Exactly solvable pieces for the mixed-spin (1, 1/2) Heisenberg model on a partly bond-decorated ruby lattice, J = (1, 1)

Spins 1 (A sites) and 1/2 (B sites) sit on the infinite ruby lattice with an extra site on each bond of one kind. Its 2D cell has twelve sites (A1 to A6, B1 to B6), and B2(1,0) is B2 shifted by (1,0) cells. Each cell's 18 bonds form two symmetry classes:
class 1, J₁ = 1: A1–A3, A1–A5, A2–A4, A2–A6, A3–A5, A4–A6 (original bonds, making triangles)
class 2, J₂ = 1: A1–B1, A1–B4, A2–B1, A2–B2, A3–B2(1,0), A3–B6, A4–B3, A4–B4(0,−1), A5–B3(1,0), A5–B5, A6–B5, A6–B6(0,−1) (making dodecagons)
H = Σ J Sᵢ·Sⱼ counts each bond once, with ħ = 1. Bound the ground-state energy per site, e.

Decimal bounds are rounded outwards (lower ones down, upper ones up). Gaps and percentages come from the printed numbers.

Let cₖ be the mean of ⟨S·S⟩ over class k. The classes have 1/2 and 1 bonds per site, so e = (1/2)c₁ + c₂. An operator inequality on a small piece, averaged over its symmetry copies, constrains c₁ and c₂ in any state. Minimizing e under such constraints gives a lower bound. A piece's sites are numbered as listed, and a sum of spins shares its letter with its quantum number.

Single bonds allow −2 ≤ c₁ ≤ 1 for spins 1 and 1 and −1 ≤ c₂ ≤ 1/2 for spins 1/2 and 1, so e ≥ −2, with the optimum c = (−2, −1).

Stars.
(a) On the two-arm star {B1, A1, A2}, K = S₂+S₃ and T = S₁+K give S₁·K = (1/2)T(T+1) − (1/2)K(K+1) − 3/8, with minimum −3/2 at (K, T) = (2, 3/2) (next −1 at (1, 1/2), then 0 at (0, 1/2)). Its two bonds of class 2 give 2c₂ ≥ −3/2, which the last optimum's −2 violates.
(b) On the four-arm star {A1, B1, B4, A3, A5}, K = S₂+S₃+S₄+S₅ and T = S₁+K give S₁·K = (1/2)T(T+1) − (1/2)K(K+1) − 1, with minimum −4 at (K, T) = (3, 2) (next −3 at (2, 1), then −2 at (1, 0)). Its bonds 1–4, 1–5 (class 1) and 1–2, 1–3 (class 2) give 2c₁ + 2c₂ ≥ −4, which the last optimum's −6 violates.
By (a) and (b), e = (1/4)(2c₂) + (1/4)(2c₁ + 2c₂) ≥ −3/8 − 1 = −11/8, now at c = (−5/4, −3/4).

Simplices.
(c) On the triangle {A1, A3, A5}, T = S₁+S₂+S₃ gives S₁·S₂ + S₁·S₃ + S₂·S₃ = (1/2)T(T+1) − 3, with minimum −3 at T = 0 (next −2 at 1, then 0 at 2). Its three bonds of class 1 give 3c₁ ≥ −3, which the last optimum's −15/4 violates.
By (a) and (c), e = (1/2)(2c₂) + (1/6)(3c₁) ≥ −3/4 − 1/2 = −5/4, now at c = (−1, −3/4).

Pieces with weighted inner bonds.
(d) On the 5-site piece {A1, B1, B4, A3, A5}, K = S₄+S₅, L = S₂+S₃+K and T = S₁+L give 2S₁·L + S₄·S₅ = T(T+1) − L(L+1) + (1/2)K(K+1) − 4, with minimum −7 at (K, L, T) = (1, 2, 1) and (2, 3, 2) (next −6 at (0, 1, 0)). Its bonds 1–4, 1–5, 4–5 (class 1) and 1–2, 1–3 (class 2), counted with their weights, give 5c₁ + 4c₂ ≥ −7, which the last optimum's −8 violates.
By (a) and (d), e = (3/10)(2c₂) + (1/10)(5c₁ + 4c₂) ≥ −9/20 − 7/10 = −23/20, now at c = (−4/5, −3/4).

Trial states give upper bounds.
Point the spins in a plane, with A1 at 0°, A2 at 0°, A3 at 120°, A4 at 120°, A5 at 240°, A6 at 240°, B1 at 180°, B2 at 180°, B3 at 300°, B4 at 180°, B5 at 60°, B6 at 300°, and turn them by 120° and 240° per cell along the two axes. Then c₁ = cos 120° and c₂ = (1/2)cos 180°, so e ≤ −3/4 = −0.75.
Put A4, A5, A6, B1, B2, B4 and B6 down and A1, A2, A3, B3 and B5 up, reversing with each step along the second axis. Then 4 of 6 and 12 of 12 bonds are antiparallel, so c = (−1/3, −1/2) and e ≤ −2/3 < −0.6666.
On each antiparallel bond, with i up and j down, now apply exp(−2iθ SˣᵢSʸⱼ), and write s = sin θ, u = cos θ. These gates commute, and a partner of spin S shortens a site's mean spin by u^(2S). Summing 2S over a site's partners gives m = 4 (A1, A3, A4, A6, B1, B2, B3, B4, B5, B6) and 6 (A2, A5). With g = uᵐ⁻¹, a gated bond's ⟨S·S⟩ is multiplied by gᵢgⱼ + s(gᵢ + gⱼ), and any other's by u^(2S) for each partner that its ends don't share:
  c₁ = (1/3)u⁴ − (2/3)u⁸ − (2/3)su³ − (2/3)su⁵
  c₂ = −(1/3)u⁶ − (1/6)u⁸ − (5/6)su³ − (1/6)su⁵
At s = 0.25, c ≈ (−0.5151, −0.6280) and e ≤ −0.8855.
Or isolate the triangle {A1, A3, A5} and the two-arm stars {A2, B1, B2}, {A4, B3, B4(0,−1)} and {A6, B5, B6(0,−1)}, repeated in every cell. Rotation-averaged ground states make all other bonds vanish. On {A1, A3, A5}, the levels are those of (c). On {A2, B1, B2}, K = S₂+S₃ and T = S₁+K give S₁·K = (1/2)T(T+1) − (1/2)K(K+1) − 1, with minimum −2 at (K, T) = (1, 0). So e ≤ (−3 − 3 × 2)/12 = −3/4 = −0.75.

Each row keeps the pieces above it, except in the last column. Gaps run from the exact fractions above to the −0.8855 of the gated state, relative to its magnitude.
pieces added | inequalities kept for these pieces (the strongest for each left side) | e ≥ | gap | e ≥ from these and single bonds
single bonds | 4 | −2.0000 | 126% | −2.0000
stars | 5 | −1.3750 | 55% | −1.3750
simplices | 1 | −1.2500 | 41% | −1.5000
pieces with weighted inner bonds | 10 | −1.1500 | 30% | −1.3000
The last column also rests on:
  for simplices, e = c₂ + (1/6)(3c₁) ≥ −1 − 1/2 = −3/2
  for pieces with weighted inner bonds, e = (3/5)c₂ + (1/10)(5c₁ + 4c₂) ≥ −3/5 − 7/10 = −13/10
Of the inequalities kept in all rows together, twelve aren't printed above, as no bound in the table needs them.

So −1.1500 ≤ e ≤ −0.8855. The gated state leaves slack 0.2440 in (a) and 1.9125 in (d). Multiplied by 3/10 and 1/10, that is 28% and 72% of the gap of 0.2645. With e ≤ −0.8855, the inequalities above force −1.000 ≤ c₁ ≤ −0.271; −0.750 ≤ c₂ ≤ −0.385.

Varying J₂ alone needs no new inequality. The bound is then a broken line:
J₂ | optimal c | e ≥
0 to 2/5 | (−1, −1/2) | −1/2 − (1/2)J₂
2/5 to 2 | (−4/5, −3/4) | −2/5 − (3/4)J₂